Sturmian bounds for H₈⁷⁺ as a piece of the triangular lattice

Nuclei 1–8, each of charge 1, are fixed in the xy plane at (0,1), (1,0), (2,1), (3,0), (3,2), (4,1), (5,0) and (6,1), with x in units of 0.6 and y in units of 0.6√3. An electron in ℝ³, at distances r₁, …, r₈ from them, has H = −½Δ − 1/r₁ − … − 1/r₈ in atomic units. We enclose its ground energy E.

Bounds are rounded outwards (lower ones down, upper ones up), and the ratios Mv/v up for E's lower bound and down for its upper one. Gaps and percentages of −E come from the printed bounds.

The point group C₂v makes the sites within {1,8}, {2,7} and {3,6} equivalent. The table gives the distances Rᵢⱼ, the potential of the other charges Zⱼ, and ⟨H⟩ (rounded up) in each nucleus's own 1s orbital. Distances, overlaps and matrices are shown rounded, but used unrounded.
site | to 1 | to 2 | to 3 | to 4 | to 5 | to 6 | to 7 | to 8 | Σ Zⱼ/Rᵢⱼ | 1s energy
1 | 0 | 1.2 | 1.2 | 2.08 | 2.08 | 2.4 | 3.17 | 3.6 | 3.64 | −3.74
2 | 1.2 | 0 | 1.2 | 1.2 | 2.4 | 2.08 | 2.4 | 3.17 | 4.13 | −4.08
3 | 1.2 | 1.2 | 0 | 1.2 | 1.2 | 1.2 | 2.08 | 2.4 | 5.06 | −4.69
4 | 2.08 | 1.2 | 1.2 | 0 | 2.08 | 1.2 | 1.2 | 2.08 | 4.78 | −4.54
5 | 2.08 | 2.4 | 1.2 | 2.08 | 0 | 1.2 | 2.4 | 2.08 | 3.94 | −4.01
Site 3 gives E ≤ −4.69, and merging all 8 units of charge gives E ≥ −32.

In the inner product of −½Δ + k²/2, k/rᵢ = Σₙ Pᵢₙ/n, where Pᵢₙ projects on the n² Sturmians of shell n about site i (hydrogen orbitals, all with exponent k). So H ≥ −k²/2 exactly when K = Σ ZᵢPᵢₙ/n is at most k (Birman–Schwinger). Past shell N, replacing 1/n by 1/(N+1) raises K and gives a lower bound on E, while replacing it by 0 gives an upper bound. As Σₙ Pᵢₙ = 1, either leaves a finite matrix.

For N = 1, K ≤ 4 + ½Σ ZᵢPᵢ₁, and that sum's nonzero eigenvalues are those of Mᵢⱼ = S(Rᵢⱼ)Zⱼ, with the overlap S(R) = (1+kR)e^(−kR). For a positive v, the top one lies between the least and greatest (Mv)ᵢ/vᵢ (Collatz–Wielandt). At k = 4.6, S(1.2) = 0.026, S(2.08) = 0.00074 and the rest are under 0.0005. Here are M, with its columns summed over equivalent sites, and a v:
M | 1,8 | 2,7 | 3,6 | 4 | 5 | v | Mv/v
1 | 1.000 | 0.026 | 0.026 | 0.001 | 0.001 | 1 | 1.054
2 | 0.026 | 1.000 | 0.027 | 0.026 | <0.001 | 1 | 1.080
3 | 0.026 | 0.027 | 1.026 | 0.026 | 0.026 | 1 | 1.132
4 | 0.001 | 0.052 | 0.052 | 1 | 0.001 | 1 | 1.107
5 | 0.001 | <0.001 | 0.052 | 0.001 | 1 | 1 | 1.055
So K ≤ 4 + 1.132/2 ≤ 4.6, and E ≥ −10.58.
For the upper bound, K ≥ Σ ZᵢPᵢ₁. At k = 2.1, S(1.2) = 0.283, S(2.08) = 0.068, S(2.4) = 0.039, S(3.17) = 0.0098 and S(3.6) = 0.0045. Here are M, with its columns summed over equivalent sites, and a v:
M | 1,8 | 2,7 | 3,6 | 4 | 5 | v | Mv/v
1 | 1.004 | 0.293 | 0.322 | 0.068 | 0.068 | 4 | 2.310
2 | 0.293 | 1.039 | 0.351 | 0.283 | 0.039 | 6 | 2.113
3 | 0.322 | 0.351 | 1.283 | 0.283 | 0.283 | 8 | 2.168
4 | 0.136 | 0.566 | 0.566 | 1 | 0.068 | 8 | 2.102
5 | 0.136 | 0.078 | 0.566 | 0.068 | 1 | 5 | 2.218
So K reaches 2.102 ≥ 2.1, and E ≤ −2.205.

More shells, with k tuned, give these bounds in interval arithmetic. Only functions invariant under C₂v are needed, as the ground state is positive.
N | functions | tail 8/(N+1) | lower | upper | gap/(−E) | time
1 | 5 | 4 | −10.4 | −2.2 | 146% | 50 ms
2 | 18 | 8/3 | −6.58 | −3.60 | 53% | 40 ms
3 | 44 | 2 | −5.84 | −4.64 | 21% | 70 ms
4 | 86 | 8/5 | −5.68 | −5.24 | 7.9% | 50 ms
6 | 236 | 8/7 | −5.621 | −5.566 | 0.98% | 0.1 s
8 | 500 | 8/9 | −5.612 | −5.594 | 0.32% | 0.4 s
12 | 1498 | 8/13 | −5.6079 | −5.6025 | 0.096% | 3.6 s
13 | 1869 | 4/7 | −5.6075 | −5.6032 | 0.077% | 5.7 s
From N = 8 to 13 the gap falls like N^−2.9. The upper bound passes site 3's −4.69 by N = 4. An uncertified Ritz calculation in 380 Gaussians gives −5.6059.

A cut only misprices the weight beyond it. Here, uncertified, are the N = 13 trial state's weights ⟨Pᵢₙ⟩ in percent, the Gaussians' ⟨1/rᵢ⟩ = −∂E/∂Zᵢ, and the same derivative of the N = 2 lower bound.
site | n=1 | 2 | 3 | 4 | 5 | 6 | n>6 | ⟨1/rᵢ⟩ | at N=2
1 | 2.1 | 9.6 | 23.7 | 29.9 | 20.5 | 8.7 | 5.5 | 0.581 | 1.04
2 | 6.3 | 19.5 | 32.1 | 26.0 | 10.9 | 2.9 | 2.3 | 0.738 | 1.17
3 | 28.8 | 37.3 | 24.3 | 7.2 | 1.4 | 0.3 | 0.7 | 1.18 | 1.54
4 | 22.3 | 37.5 | 29.5 | 8.6 | 1.1 | 0.3 | 0.7 | 1.09 | 1.45
5 | 5.8 | 20.3 | 35.7 | 26.9 | 8.1 | 1.5 | 1.7 | 0.747 | 1.10
So ⟨−½Δ⟩ ≈ −5.606 + 2×0.581 + 2×0.738 + 2×1.18 + 1.09 + 0.747 ≈ 1.2. Cutting only some sites from 8 shells to 2 drops the lower bound from −5.612 to −5.966 for {1,8} (6.3% of −E), −5.828 for {2,7} (3.9%), −5.705 for {5} (1.7%), −5.662 for {3,6} (0.89%) and −5.638 for {4} (0.46%).

Changing the charge of {2,7}, at N = 8:
charge | E
0.25 | [−4.568, −4.554]
0.5 | [−4.903, −4.888]
0.75 | [−5.251, −5.234]
1 | [−5.612, −5.594]
1.25 | [−5.991, −5.970]
1.5 | [−6.393, −6.363]
E is concave in it, with slope −2⟨1/r₂⟩. So the chords from 1 to 0.5 and 1.25 prove 0.69 ≤ ⟨1/r₂⟩ ≤ 0.794.